Is Seidl's plan optimal for two electrons with a softened Coulomb repulsion?

On a continuous line, the unit cells from x = 0 to 6 have constant densities ρ = A 0.4, B 0.3, C 0.2, D 0.2, E 0.4, F 0.5. Pairs at distance d repel with w = 1/√(d² + 4). V is the least mean repulsion of any plan, a joint distribution of the 2 positions with density ρ.

Bounds on V are rounded outwards (lower ones down, upper ones up), and percentages come from the printed numbers. Numbers after “at least” are rounded down, and those after “within” up, as is the constant κ.

With ∫xρ = 6.4 and ∫x²ρ ≈ 27.87, the mean d² of a pair is at most 2(27.87 − 40.96/2) ≈ 14.8, which would need a fixed centre of mass. As w is falling and convex in d², V ≥ 0.230.

The running totals of ρ are 0.4, 0.7, 0.9, 1.1, 1.5, 2. Seidl's plan puts particles where they reach t and t + 1, for t uniform in (0, 1), moving linearly through
t | positions | repulsion, at the unrounded positions
0 | 0, 3.5 | 0.248
0.1 | 0.25, 4 | 0.235
0.4 | 1, 4.75 | 0.235
0.5 | 1.33, 5 | 0.239
0.7 | 2, 5.4 | 0.254
0.9 | 3, 5.8 | 0.291
1 | 3.5, 6 | 0.312
Integrating over t gives V ≤ 0.2521621. The plan would be optimal if w were convex in d, but w is concave below d ≈ 1.41. The tangent at d = 2.55 stays under w down to 0, and using it on that stretch makes w convex and gives V ≥ 0.2521619. The two differ because neighbours come within 2.50.

A plan on cell centres becomes a continuous one, with the same distances, when all particles slide together across their cells. This one gives V ≤ 0.2581:
probability | cells | d | repulsion, rounded
0.1 | AD | 3 | 0.27735
0.3 | AE | 4 | 0.22361
0.1 | BE | 3 | 0.27735
0.2 | BF | 4 | 0.22361
0.2 | CF | 3 | 0.27735
0.1 | DF | 2 | 0.35355

For a lower bound, take any plan and round each coordinate up or down at random, independently and without bias, to a mesh of spacing h. That adds a variance of h²/6 on average, so if w″ ≤ κ the repulsion rises by at most κh²/6 for each pair. Here w″ peaks at d² = 6, and κ = 0.0253 suffices. Whatever the plan, each cell's weight goes equally to its ends, giving node occupations m. So for any potential u on the nodes, the rounded plan costs at least the mesh bound, Σmu + min(repulsion − Σu), minimized over all their configurations. For h = 1, with an optimal u rounded:
x = 0, 1, 2, 3, 4, 5, 6: m = 0.2, 0.35, 0.25, 0.2, 0.3, 0.45, 0.25; u = 0, 0.0537, 0.1075, 0.1612, 0.2374, 0.1837, 0.1299
Rounded down, Σmu is 0.26427 and the minimum is −0.01385, with particles at 2 and 5.

Finer meshes, with upper bounds from sliding plans across cells of side h (the best of which stands for V in gap/V), give
h | nodes | mesh bound | κh²/6, rounded up | V ≥ | V ≤ | gap/V | time
1 | 7 | 0.2504 | 0.0043 | 0.2461 | 0.2581 | 4.8% | 0.01 s
1/2 | 13 | 0.25251 | 0.00106 | 0.25145 | 0.25278 | 0.53% | <0.01 s
1/4 | 25 | 0.25222 | 0.00027 | 0.25195 | 0.25227 | 0.13% | 0.01 s
1/8 | 49 | 0.252176 | 0.000066 | 0.252110 | 0.252190 | 0.032% | 0.02 s
1/16 | 97 | 0.2521655 | 0.0000165 | 0.2521490 | 0.2521689 | 0.0079% | 0.03 s
1/32 | 193 | 0.2521629 | 0.0000042 | 0.2521587 | 0.2521638 | 0.0020% | 0.06 s

The best of these bounds are 0.2521619 ≤ V ≤ 0.2521621, so Seidl's plan is within 0.000080%, but not proved optimal. Changing the range in w = 1/√(d² + s), and taking the better of the mesh h = 1/16 and the bounds from Seidl's plan:
s | V ≥ | V ≤ | Seidl's plan | which is
0.25 | 0.2904 | 0.2905 | 0.2905 | optimal, as the tangent at d = 0.64 leaves w unchanged at all its distances
1 | 0.2813 | 0.2814 | 0.2814 | optimal, as the tangent at d = 1.28 leaves w unchanged at all its distances
9 | 0.219022 | 0.219041 | 0.219209 | too high by at least 0.076%
36 | 0.14288 | 0.14289 | 0.14443 | too high by at least 1.0%